Both sides of a second-order energy for a Morse-like well

(a) A particle on the line has H = −d²/dx² + V with V = 4e^(−2x) − 6e^(−x) (ħ²/2m = 1). E₀ is its lowest energy. Put y = e^(−x) > 0, so that y′ = −y and V = 4y² − 6y. Adding εO to V, with O = y − y² and small ε > 0, changes E₀ by ε⟨O⟩ − ε²χ to second order. Enclose χ.
(b) As in (a), with V = 4e^(−2x) − 14e^(−x) (which becomes 4y² − 14y).

Bounds are rounded outwards (lower ones down, upper ones up). Percentages come from the rounded numbers as printed.

(a) This is the Morse problem, with the state φ = y e^(−2y) and a gap Δ = 1 above it. Averaging over the normalized φ², ⟨yⁿ⁺¹⟩/⟨yⁿ⟩ = (n + 2)/4, so ⟨y⟩ = 1/2, ⟨y²⟩ = 3/8, ⟨y³⟩ = 3/8 and ⟨y⁴⟩ = 15/32. Then Q = O − ⟨O⟩ = −y² + y − 1/8 has the variance ⟨y⁴ − 2y³ + 5y²/4 − y/4 + 1/64⟩ = 15/32 − 3/4 + 15/32 − 1/8 + 1/64 = 5/64, and χ = (Qφ, (H − E₀)⁻¹Qφ) ≤ ⟨Q²⟩/Δ = 5/64 < 0.0782.

For any g let J = 2⟨gQ⟩ − ⟨g′²⟩, with g′ = dg/dx, and Rφ = Qφ − (H − E₀)gφ. Then ⟨R⟩ = 0 and χ − J = (Rφ, (H − E₀)⁻¹Rφ), so J ≤ χ ≤ J + ⟨R²⟩/Δ.

Take g = −y/6, so that R = −y²/3 + y/2 − 1/8. With the same moments,
  ⟨gQ⟩ = ⟨y³/6 − y²/6 + y/48⟩ = 1/16 − 1/16 + 1/96 = 1/96
  ⟨g′²⟩ = ⟨y²/36⟩ = 1/96
  ⟨R²⟩ = ⟨y⁴/9 − y³/3 + y²/3 − y/8 + 1/64⟩ = 5/96 − 1/8 + 1/8 − 1/16 + 1/64 = 1/192
so χ ≥ 1/48 − 1/96 = 1/96 > 0.0104 and χ ≤ 1/96 + 1/192 = 1/64 < 0.0157.

Take g = −y²/20 − y/12, so that R = 2y³/5 − 16y²/15 + 3y/4 − 1/8. With ⟨y⁵⟩ = 45/64 and ⟨y⁶⟩ = 315/256 as well,
  ⟨gQ⟩ = ⟨y⁴/20 + y³/30 − 37y²/480 + y/96⟩ = 3/128 + 1/80 − 37/1280 + 1/192 = 47/3840
  ⟨g′²⟩ = ⟨y⁴/100 + y³/60 + y²/144⟩ = 3/640 + 1/160 + 1/384 = 13/960
  ⟨R²⟩ = ⟨4y⁶/25 − 64y⁵/75 + 391y⁴/225 − 17y³/10 + 199y²/240 − 3y/16 + 1/64⟩ = 63/320 − 3/5 + 391/480 − 51/80 + 199/640 − 3/32 + 1/64 = 13/1920
so χ ≥ 47/1920 − 13/960 = 7/640 > 0.0109 and χ ≤ 7/640 + 13/1920 = 17/960 < 0.0178.

So 0.0109 ≤ χ ≤ 0.0157, a gap of 41% of χ itself. Numerically (uncertified) χ ≈ 0.01172. On the same scale the lower bounds 0.0104 and 0.0109 miss it by 11% and 7.0%, and the upper bounds 0.0782, 0.0157 and 0.0178 by 567%, 34% and 52%.

(b) This is the Morse problem, with the state φ = y³ e^(−2y) and a gap Δ = 5 above it. Averaging over the normalized φ², ⟨yⁿ⁺¹⟩/⟨yⁿ⟩ = (n + 6)/4, so ⟨y⟩ = 3/2, ⟨y²⟩ = 21/8, ⟨y³⟩ = 21/4 and ⟨y⁴⟩ = 189/16. Then Q = O − ⟨O⟩ = −y² + y + 9/8 has the variance ⟨y⁴ − 2y³ − 5y²/4 + 9y/4 + 81/64⟩ = 189/16 − 21/2 − 105/32 + 27/8 + 81/64 = 171/64, and χ = (Qφ, (H − E₀)⁻¹Qφ) ≤ ⟨Q²⟩/Δ = 171/320 < 0.5344.

Take g = −y/3, so that R = y²/3 − 4y/3 + 9/8. With the same moments,
  ⟨gQ⟩ = ⟨y³/3 − y²/3 − 3y/8⟩ = 7/4 − 7/8 − 9/16 = 5/16
  ⟨g′²⟩ = ⟨y²/9⟩ = 7/24
  ⟨R²⟩ = ⟨y⁴/9 − 8y³/9 + 91y²/36 − 3y + 81/64⟩ = 21/16 − 14/3 + 637/96 − 9/2 + 81/64 = 3/64
so χ ≥ 5/8 − 7/24 = 1/3 > 0.3333 and χ ≤ 1/3 + 3/320 = 329/960 < 0.3428.

Take g = y²/30 − y/2, so that R = −4y³/15 + 23y²/15 − 5y/2 + 9/8. With ⟨y⁵⟩ = 945/32 and ⟨y⁶⟩ = 10395/128 as well,
  ⟨gQ⟩ = ⟨−y⁴/30 + 8y³/15 − 37y²/80 − 9y/16⟩ = −63/160 + 14/5 − 777/640 − 27/32 = 223/640
  ⟨g′²⟩ = ⟨y⁴/225 − y³/15 + y²/4⟩ = 21/400 − 7/20 + 21/32 = 287/800
  ⟨R²⟩ = ⟨16y⁶/225 − 184y⁵/225 + 829y⁴/225 − 124y³/15 + 97y²/10 − 45y/8 + 81/64⟩ = 231/40 − 483/20 + 17409/400 − 217/5 + 2037/80 − 135/16 + 81/64 = 61/1600
so χ ≥ 223/320 − 287/800 = 541/1600 > 0.3381 and χ ≤ 541/1600 + 61/8000 = 1383/4000 < 0.3458.

So 0.3381 ≤ χ ≤ 0.3428, a gap of 1.4% of χ itself. Numerically (uncertified) χ ≈ 0.33984. On the same scale the lower bounds 0.3333 and 0.3381 miss it by 1.9% and 0.51%, and the upper bounds 0.5344, 0.3428 and 0.3458 by 57%, 0.87% and 1.8%.